Boundary terms in a cluster bound for the periodic Anderson model on the square lattice with diagonal bonds at n = 2

Spin-½ electrons move on an infinite two-dimensional lattice. Each site i also has a second orbital, labelled i′. The bond vectors, in the lattice basis, are of two types:
  α (sides): (1,0), (0,1), with t = 1
  β (diagonals): (1,1), (1,−1), with t = 0.25
Each site has eight bonds.

  H = −Σ_bonds t T_ij + Σ_sites [U₂ d_i′ + ε′ n_i′ − v T_ii′],

with T_ij = Σ_σ (c†_iσ c_jσ + h.c.), n_i = n_i↑ + n_i↓ and d_i = n_i↑ n_i↓. Here U₂ = 4, ε′ = −2 and v = 1.5. There are n = 2 electrons per site, and e is the ground-state energy per site.

Take the cluster 00 01 10, with sites numbered 1 to 3 in that order. Sites are named by position, so 10 is the site at (1,0). Which equalities between the means of equivalent operators raise its lower bound on e most, starting from equal weights?

Bounds are rounded outwards (lower ones down, upper ones up). Gaps and percentages come from the printed numbers.

Averaging a ground state over the lattice's symmetries keeps its energy and gives equivalent terms equal means. So if a cluster operator h has the same total coefficient, for each type of term, as one cell of H − μ Σ (n_i + n_i′), then e − 2μ = ⟨h⟩, which is at least the lowest level λ of h over all sectors of particle number and Sᶻ. Each bound has its own best μ, and a cluster's means refer to a mixture of the lowest states of h with the right density. The cluster has the bonds α 12 13, β 23. Equal weights give
  h = −0.5(T_11′ + T_22′ + T_23 + T_33′) − (T_12 + T_13) + (4/3)(d_1′ + d_2′ + d_3′) − (2/3)(n_1′ + n_2′ + n_3′) − μ[(1/3)(n_1 + n_1′ + n_2 + n_2′ + n_3 + n_3′)],
and e ≥ −5.9296 at μ ≈ 0.00. The largest sector has 400 states. Some of the means that should agree are (uncertified)
  d_1′ 0.096, d_2′ 0.192;
  n_1′ 1.031, n_2′ 1.109;
  T_11′ 0.847, T_22′ 1.287;
  n_1 0.898, n_2 0.926.

Upper bounds come from trial states. Uncorrelated sites, filled at random so as to minimize just the on-site terms, have energy about −4.1623. A Hartree–Fock state in a doubled cell (local spins up to 0.26 per orbital, hardly any net spin) gives e ≤ −4.6250. Separate strips holding 5/8 of the bonds, in matrix-product states of bond dimension 120, give e ≤ −4.6505. A gap is the distance from a lower bound to −4.6505, relative to the energy −4.1623 + 4.6505 = 0.4882 gained over the uncorrelated sites.

If operators F and G are equivalent in the lattice, a multiple of F − G may be added to h, and the best one forces ⟨F⟩ = ⟨G⟩. Below, operators are averaged over the permutations generated by (2 3). We write S_i for the spin at i, X_ij = Σ_σ (c†_iσ c_jσ + h.c.) n_i,−σ, Y_ij = Σ_σ (c†_iσ c_jσ + h.c.)(n_i,−σ − n_j,−σ)², S_ij = ½ c†_i σ c_j + h.c. (σ being the Pauli matrices) and R_kij = c†_k↑ c†_k↓ (c_i↓ c_j↑ + c_j↓ c_i↑) + h.c. For the five types of operator whose means disagree most, among simple ones on up to three orbitals, imposing just the most violated relation gives
  Y_22′ − Y_11′, with mean 0.454: e ≥ −5.8469;
  T_22′ − T_11′, with mean 0.440: e ≥ −5.8563;
  n_1 T_22′ − n_2 T_11′, with mean 0.399: e ≥ −5.8805;
  n_1′ T_22′ − n_2′ T_11′, with mean 0.399: e ≥ −5.8943;
  X_2′2 − X_1′1, with mean 0.328: e ≥ −5.8987.
Each step below makes such trials and keeps the best, reoptimizing all coefficients. An arrow is a translation, and ~ another symmetry.
step | F | G | their sites | ⟨F⟩, ⟨G⟩ before | both after | lower bound | its rise as a share of the starting gap
1 | Y_22′ | Y_11′ | 01 → 00 | 1.009, 0.555 | 0.868 | −5.8469 | 6.5%
2 | S_2′·S_1′2 | S_1′·S_12′ | 01 00 ~ 00 01 | 0.356, 0.269 | 0.302 | −5.8378 | 0.7%
3 | n_1 T_22′ | n_2 T_11′ | 00 01 ~ 01 00 | 1.152, 1.039 | 1.095 | −5.8306 | 0.6%
4 | n_1′ T_22′ | n_2′ T_11′ | 00 01 ~ 01 00 | 1.353, 1.203 | 1.263 | −5.8227 | 0.6%
5 | n_2 S_1·S_1′ | n_1 S_2·S_2′ | 01 00 ~ 00 01 | −0.192, −0.229 | −0.206 | −5.8153 | 0.6%
6 | n_2 T_1′2′ | n_1 T_1′2′ | 01 00 ~ 00 01 | −0.530, −0.568 | −0.549 | −5.8140 | 0.1%
7 | R_11′2′ | R_21′2′ | 00 01 ~ 01 00 | −0.065, −0.080 | −0.071 | −5.8134 | 0.05%
8 | X_2′2 | X_1′1 | 01 → 00 | 0.707, 0.684 | 0.699 | −5.8124 | 0.1%
9 | n_1′ T_12′ | n_2′ T_1′2 | 00 01 ~ 01 00 | −0.081, −0.103 | −0.090 | −5.8117 | 0.1%
10 | X_1′2′ | X_2′1′ | 00 01 ~ 01 00 | −0.452, −0.477 | −0.455 | −5.8106 | 0.1%
11 | n_2′ S_1·S_1′ | n_1′ S_2·S_2′ | 01 00 ~ 00 01 | −0.227, −0.236 | −0.231 | −5.8098 | 0.1%
12 | X_22′ | X_11′ | 01 → 00 | 0.530, 0.520 | 0.526 | −5.8095 | 0.02%

At step 5 the largest mismatch, 0.052 between n_2 T_12′ and n_1 T_1′2, would have gained 0.0015, against 0.0074 for the one kept. Steps 1, 2, 3, 4, 5, 6, 7, 8, 9, 10, 11 and 12 bring in operators that h did not contain. Rounded to three decimals, the final certificate, at μ = 0.316, adds to h
  −0.061(Y_22′ − Y_11′) + 0.199(S_2′·S_1′2 − S_1′·S_12′) + 0.11(n_1 T_22′ − n_2 T_11′) + 0.162(n_1′ T_22′ − n_2′ T_11′) + 0.23(n_2 S_1·S_1′ − n_1 S_2·S_2′) − 0.01(n_2 T_1′2′ − n_1 T_1′2′) + 0.15(R_11′2′ − R_21′2′) + 0.157(X_2′2 − X_1′1) + 0.159(n_1′ T_12′ − n_2′ T_1′2) + 0.085(X_1′2′ − X_2′1′) + 0.169(n_2′ S_1·S_1′ − n_1′ S_2·S_2′) + 0.071(X_22′ − X_11′).
With 0, 1, 2, … electrons the lowest levels are about 0.00, −2.00, −3.98, −4.98, −5.95, −6.438, −6.441, −6.28, −5.92, −5.38, −4.79, −3.09, −1.26. The proved minimum gives e ≥ −6.4415 + 0.316 × 2 = −5.8095.

Optimizing the weights of H's terms imposes 4 relations and gives −5.8214. Whole families (on any orbitals, primed or not), with P_ij = c†_i↑ c†_i↓ c_j↓ c_j↑ + h.c., add to that:
family | more relations | lower bound | share of that gap closed
+ X_ij | 6 | −5.8099 | 1.0%
+ d_k T_ij | 6 | −5.8109 | 0.9%
+ n_k S_i·S_j | 6 | −5.8111 | 0.9%
+ d_k S_i·S_j | 6 | −5.8123 | 0.8%
+ S_i·S_j | 2 | −5.8123 | 0.8%
+ S_k·S_ij | 6 | −5.8143 | 0.6%
+ n_k T_ij | 6 | −5.8144 | 0.6%
+ n_i d_j | 6 | −5.8153 | 0.5%
+ R_kij | 6 | −5.8165 | 0.4%
+ n_i n_j | 2 | −5.8172 | 0.4%
+ n_k n_i n_j | 2 | −5.8182 | 0.3%
+ P_ij | 2 | −5.8190 | 0.2%
+ d_i d_j | 2 | −5.8195 | 0.2%
+ the families on up to two orbitals together | 24 | −5.8085 | 1.1%
+ the families on up to three orbitals together | 62 | −5.8084 | 1.1%
The first eight families' largest mismatches at the optimized weights are X_2′1′ −0.393 against X_1′2′ −0.458; d_1′ T_12′ 0.069 against d_2′ T_1′2 0.039; n_2′ S_1·S_1′ −0.212 against n_1′ S_2·S_2′ −0.252; d_2′ S_1·S_1′ −0.029 against d_1′ S_2·S_2′ −0.042; S_1·S_1′ −0.204 against S_2·S_2′ −0.233; S_2′·S_1′2 0.325 against S_1′·S_12′ 0.290; n_1′ T_22′ 1.286 against n_2′ T_11′ 1.258; n_2 d_2′ 0.089 against n_1 d_1′ 0.077.
The families d_i, T_ij and Y_ij, with four relations in all, gain next to nothing alone and have no row. The last row took 2 s from a warm start, and the twelve chosen relations reach 99.1% of its gain over their starting point.

The gap 1.1579 of the best bound splits among the terms of H by the difference of their uncertified means:
term | coefficient per site | mean in the bound | in the best trial state | part of the gap
d_i′ | 4 | 0.1903 | 0.1603 | −0.120
n_i′ | −2 | 1.1129 | 1.0156 | 0.195
T_ii′ | −1.5 | 1.1947 | 1.5997 | −0.608
T_ij on α bonds | −2 | 1.0207 | 0.4173 | 1.207
T_ij on β bonds | −0.5 | 1.0207 | 0.0524 | 0.484

Result: −5.8084 ≤ e ≤ −4.6505, a gap of 237%. The lower bound comes from adding the families on up to three orbitals together, by a separate certificate that is not shown. The best mean-field energy found, −4.6250, is too high by 0.0255 to 1.1834.